Rydberg blockade on a 9×5 array, at detuning Δ = 6

45 atoms sit on a square grid of spacing 1:
  1  2  3  4  5
  6  7  8  9 10
 11 12 13 14 15
 16 17 18 19 20
 21 22 23 24 25
 26 27 28 29 30
 31 32 33 34 35
 36 37 38 39 40
 41 42 43 44 45
A radius of 1.2 blockades 76 pairs. No such pair may be doubly excited. In units of half the Rabi frequency, H = −Σ σˣᵢ − Δk on the allowed configurations, where k counts excited atoms and Δ = 6. Bound the lowest energy E₀.

Bounds, including those on Hψ/ψ, ⟨k⟩ and the cliques' levels, are rounded outwards (lower ones down, upper ones up). Widths come from the printed bounds.

Keeping the blockade only inside the cliques {1,6}, {2,7}, {3,8}, {4,5}, {9,10}, {11}, {12,17}, {13,14}, {15,20}, {16,21}, {18,19}, {22,23}, {24,25}, {26,31}, {27,32}, {28,29}, {30,35}, {33,38}, {34,39}, {36,37}, {40,45}, {41,42}, {43,44} enlarges the space, which can only lower the energy. Each clique is then a superatom whose drive grows as √size, with lowest level −(6 + √(36 + 4×2))/2 > −6.317 and −(6 + √(36 + 4×1))/2 > −6.163, so E₀ ≥ −22×6.317 − 6.163 = −145.137. Keeping it inside the larger parts {1…22} and {23…45}, with 16,545 and 25,125 states, certified diagonalization gives E₀ ≥ −67.786 − 73.948 = −141.734.

Off-diagonal elements are ≤ 0, so E₀ ≥ min Hψ/ψ for any ψ > 0 (Barta). The N(k) configurations with k excitations leave at most F(k) atoms free to be excited. Take ψ = 3.2ᵏ. Then Hψ/ψ (last column) is lowest for an excited set that leaves the most free:
k | N | F | −k/3.2 − 6k − 3.2F ≥
0 | 1 | 45 | −144
1 | 45 | 42 | −140.72
2 | 914 | 39 | −137.43
3 | 11,112 | 37 | −137.34
4 | 90,447 | 35 | −137.25
5 | 522,528 | 33 | −137.17
6 | 2,217,382 | 31 | −137.08
7 | 7,060,833 | 29 | −136.99
8 | 17,101,603 | 27 | −136.9
9 | 31,775,340 | 25 | −136.82
10 | 45,529,930 | 23 | −136.73
11 | 50,470,829 | 21 | −136.64
12 | 43,375,231 | 19 | −136.55
13 | 28,958,479 | 17 | −136.47
14 | 15,062,843 | 15 | −136.38
15 | 6,134,235 | 13 | −136.29
16 | 1,971,567 | 11 | −136.2
17 | 506,207 | 9 | −136.12
18 | 105,535 | 7 | −136.03
19 | 18,162 | 6 | −139.14
20 | 2588 | 4 | −139.05
21 | 295 | 2 | −138.97
22 | 24 | 1 | −142.08
23 | 1 | 0 | −145.19
So this ψ gives E₀ ≥ −145.19. From above, ψ = 7ᵏ weights the rows by N×49ᵏ, mostly k = 20 (1.3%), k = 21 (7.5%), k = 22 (29.9%) and k = 23 (61.0%). The unrounded weights give ⟨k⟩ ≥ 22.501, so E₀ ≤ −(6 + 2/7)⟨k⟩ ≤ −141.43.

Now let ψ be any function of k. Barta gives E₀ ≥ −141.92 if every ratio r(k) = ψ(k+1)/ψ(k) has F(k)r(k) ≤ 141.92 − 6k − k/r(k−1). Rounding each down:
  r(0) = 141.92/45 → 3.153
  r(1) = (141.92 − 6 − 1/3.153)/42 → 3.228
  r(2) = (141.92 − 12 − 2/3.228)/39 → 3.315
  r(3) = (141.92 − 18 − 3/3.315)/37 → 3.324
  then 3.334, 3.346, 3.358, 3.373, 3.39, 3.41, 3.434, 3.462, 3.497, 3.541, 3.597, 3.673, 3.778, 3.935, 4.192, 3.897, 4.196, 5.457, 5.888
and finally 141.92 − 138 − 23/5.888 ≈ 0.014 ≥ 0. This is a tridiagonal eigenproblem with squared off-diagonals (k+1)F(k) = 45, 84, 117, 148, 175, 198, 217, 232, 243, 250, 253, 252, 247, 238, 225, 208, 187, 162, 133, 120, 84, 44, 23. Rayleigh's upper bound replaces F(k) by its mean (k+1)N(k+1)/N(k), giving 45, 81.2, 109, 130, 144, 153, 156, 155, 151, 143, 134, 124, 113, 102, 91.6, 82.3, 74.2, 67.5, 62.1, 57.0, 50.3, 39.4, 22.0.

Barta's and Rayleigh's bounds, each optimized separately, with parameters counted after symmetry and widths relative to the 3.45 that driving provably gains below −138:
  ψ(k), from the two tridiagonal eigenvalues (23 parameters): [−141.92, −141.45], 14%
The larger parts do better from below, and narrow that to [−141.734, −141.45], 8.2%.

Elsewhere ψ(k) gives [−9.79, −9.25] at Δ = −4, [−30.41, −23.59] at Δ = 0, [−59.16, −53.68] at Δ = 2 and [−461.15, −461.09] at Δ = 20. For large Δ the ends approach −23Δ − 23/Δ and −23Δ − 22.0/Δ.